A moment bootstrap for the Hubbard model on the Bernal stack of honeycomb lattices at n = 1

Spin-½ electrons move on an infinite three-dimensional lattice with sites A, B, C and D in each cell. Each cell's bonds, with the far end's cell offset in brackets, are of two types:
  α (in the layers): A–B, C–D, B–A(1,0,0), D–C(1,0,0), B–A(0,1,0), D–C(0,1,0), with t = 1
  β (between layers): B–C, C–B(0,0,1), with t = 0.25
Coordination numbers are 3 for A and D, and 5 for B and C.

  H = −Σ_bonds t T_ij + Σ_sites (U/2) q_i²,

with T_ij = Σ_σ (c†_iσ c_jσ + h.c.) and q_i = n_i − 1. Here U = 16. There is n = 1 electron per site, and e is the ground-state energy per site. Which families of operators raise the lower bound on e most?

Bounds on e are rounded outwards (lower ones down, upper ones up). Gaps and percentages come from the rounded bounds.

For any operators O_a, the matrix ⟨O_a† O_b⟩ is positive semidefinite. The expectation values (moments) of a ground state averaged over the symmetries of H, particle–hole included, obey this. So the least energy of all symmetric moments that do, and that have the given density, is a lower bound, which a sum of squares certifies. Sites are named by position, so B100 is site B of cell (1,0,0). The equations of motion
  [c↑(A110), H] = −[c↑(B010) + c↑(B100) + c↑(B110)] + 16(n↓(A110) − ½) c↑(A110),
  [c↑(B001), H] = −0.25 [c↑(C000) + c↑(C001)] − [c↑(A001) + c↑(A011) + c↑(A101)] + 16(n↓(B001) − ½) c↑(B001)
suggest which O to try.

Positive density matrices on single bonds, kept throughout, give e ≥ −1.1539. At that optimum the amplitudes g = ⟨c†_i↑ c_j↑⟩ around site B have Σg² = 5 × 0.3153² ≈ 0.497, above Pauli's limit ⟨n↑⟩(1 − ⟨n↑⟩) = 0.500 × 0.500 ≈ 0.250. Operators are taken from windows: those of radius 0 to 2, counted in bonds, around the sites A000 B000 A010 A100 hold 4, 12 and 41 sites. Taking as O every c_i and c†_i in the largest window gives −1.0315. That optimum has Σg² = 3 × 0.244² + 2 × 0.152² ≈ 0.225. The site is empty, spin up, spin down or doubly occupied with probabilities 0.032, 0.468, 0.468 and 0.032, for which Cauchy–Schwarz allows 0.468(√0.032 + √0.032)² ≈ 0.060, so no state has these moments. Adding b_iσ = (2n_i,−σ − 1)c_iσ gives −0.3570. With windows of radius 0, 1 and 2 this bound is −0.6560, −0.3613 and −0.3570.

Upper bounds come from trial states. Uncorrelated sites, filled at random so as to minimize just the on-site terms, have energy 0. A Hartree–Fock state (local spins up to 0.49, hardly any net spin) gives e ≤ −0.1892. Separate rods holding 3/4 of the bonds, in matrix-product states of bond dimension 120, give e ≤ −0.1939. A gap is the distance from a lower bound to −0.1939, relative to the energy 0.1939 gained over the uncorrelated sites.

Each round now tries every remaining family and keeps the best. One-site operators fill the window of radius 2, and the others that of radius 1, which has 11 bonds. Here a pair i, j is a bond; a triple i, j, k is any three connected sites; l is two bonds from i; S is the spin. Adjoints and all spin components are included. The 4-site ρ is the density matrix of the sites B000 C000 D000 A010. A ground state also has ⟨[H, O]⟩ = 0, which is tried for number-conserving O of low degree whose equation needs no new moments. Trials above a size limit were skipped. Each entry is the rise of the rounded lower bound, in percent of the distance 0.1631 from −0.3570 to the upper bound, and 0 stands for anything under 0.05.
family | new moments at first | round 1 | round 2 | round 3 | round 4 | round 5 | round 6
{n_i, n_i², S_i, c†_i c_j} | 193 | 0 | 0 | 0 | 0 | 0 | 0
{c_i c_i, c_i c_j} | 60 | 0 | 0 | 0 | 0 | 0 | 0
q_i c_j | 92 | 11.9 | 0.2 | 0.1 | 0.1 | 0.2 | kept
S_i c_j | 102 | 50.8 | kept | kept | kept | kept | kept
c†_i c_j c_j | 91 | 1.2 | 0.1 | 0.1 | 0.1 | 0.1 | 0
{c†_i b_j, b†_i b_j} | 141 | 0 | 0 | 0 | 0 | 0 | 0
S_i b_j | 102 | 46.3 | 9.5 | kept | kept | kept | kept
q_i b_j | 92 | 9.4 | 0.2 | 0.1 | 0.1 | kept | kept
c†_i c_j c_k | 660 | 4.2 | 4.5 | 2.4 | not tried | not tried | not tried
c†_i c_l | 124 | 0 | 0 | 0 | 0 | 0 | 0
q_i c_l | 192 | 0.1 | 0 | 0 | 0.1 | 0.1 | 0.1
S_i c_l | 244 | 4.5 | 5.6 | 5.9 | kept | kept | kept
4-site ρ | 264 | 0 | 0.4 | 0.2 | 0.1 | 0.1 | 0
⟨[H, O]⟩ = 0 | 0 | 0 | 0.1 | 0 | 0.1 | 0.1 | 0
Most of what S_i b_j offered in round 1 is also supplied by S_i c_j. Most of what q_i c_j offered in round 1 is also supplied by S_i c_j.

In the ladder each row adds to those above it. The last columns are some uncertified means at one optimum. Sums and limits use their unrounded values.
added | moments | largest matrix | seconds for this solve alone | lower bound | gap | q_i² on A and D | q_i² on B and C | T_ij on α | S_i·S_j on α | S_i·S_j on β | Σg² | its Cauchy–Schwarz limit
bonds only | 14 | 4 | <0.1 | −1.1539 | 495% | 0.112 | 0.112 | 1.261 | −0.666 | −0.666 | 0.497 | 0.099
c_i | 32 | 41 | <0.1 | −1.0315 | 432% | 0.064 | 0.064 | 0.977 | −0.702 | −0.541 | 0.225 | 0.060
b_i | 83 | 82 | <0.1 | −0.3570 | 84% | 0.038 | 0.040 | 0.438 | −0.530 | −0.287 | 0.037 | 0.038
S_i c_j | 185 | 104 | 0.2 | −0.2742 | 41% | 0.034 | 0.035 | 0.359 | −0.398 | −0.212 | 0.025 | 0.034
S_i b_j | 322 | 126 | 0.4 | −0.2587 | 33% | 0.031 | 0.033 | 0.337 | −0.409 | −0.184 | 0.022 | 0.032
S_i c_l | 690 | 170 | 2 | −0.2490 | 28% | 0.031 | 0.032 | 0.327 | −0.383 | −0.100 | 0.021 | 0.031
q_i b_j | 866 | 192 | 3 | −0.2488 | 28% | 0.031 | 0.032 | 0.327 | −0.382 | −0.099 | 0.021 | 0.031
q_i c_j | 1032 | 214 | 4 | −0.2484 | 28% | 0.031 | 0.032 | 0.326 | −0.383 | −0.101 | 0.021 | 0.031
q_i c_l | 1432 | 258 | 5 | −0.2482 | 28% | 0.031 | 0.032 | 0.326 | −0.383 | −0.107 | 0.020 | 0.031
A spin with five neighbours has Σ_j S_i·S_j ≥ −1.75. In the row 'b_i', site B holds a spin with probability 0.960, which allows −1.680, yet the sum is −2.165. The later rows respect this to 0.01 at that site.

From the bound −0.2482 after round 6, leaving out b_i costs 0.0314; c_i costs 0.0300; S_i b_j costs 0.0144; S_i c_j costs 0.0135; S_i c_l costs 0.0095; q_i c_j costs 0.0005; q_i b_j costs 0.0005; q_i c_l costs 0.0002.

The gap 0.0543 of the best bound splits among the terms of H by the difference of their uncertified means:
term | coefficient per site | mean in the bound | in the best trial state | part of the gap
q_i² on A and D | 4 | 0.03065 | 0.02303 | −0.030
q_i² on B and C | 4 | 0.03158 | 0.02338 | −0.033
T_ij on α bonds | −1.5 | 0.32584 | 0.25106 | 0.112
T_ij on β bonds | −0.125 | 0.06616 | 0.02399 | 0.005

Result: −0.2482 ≤ e ≤ −0.1939, a gap of 28%. The best mean-field energy found, −0.1892, is too high by 0.0047 to 0.0590.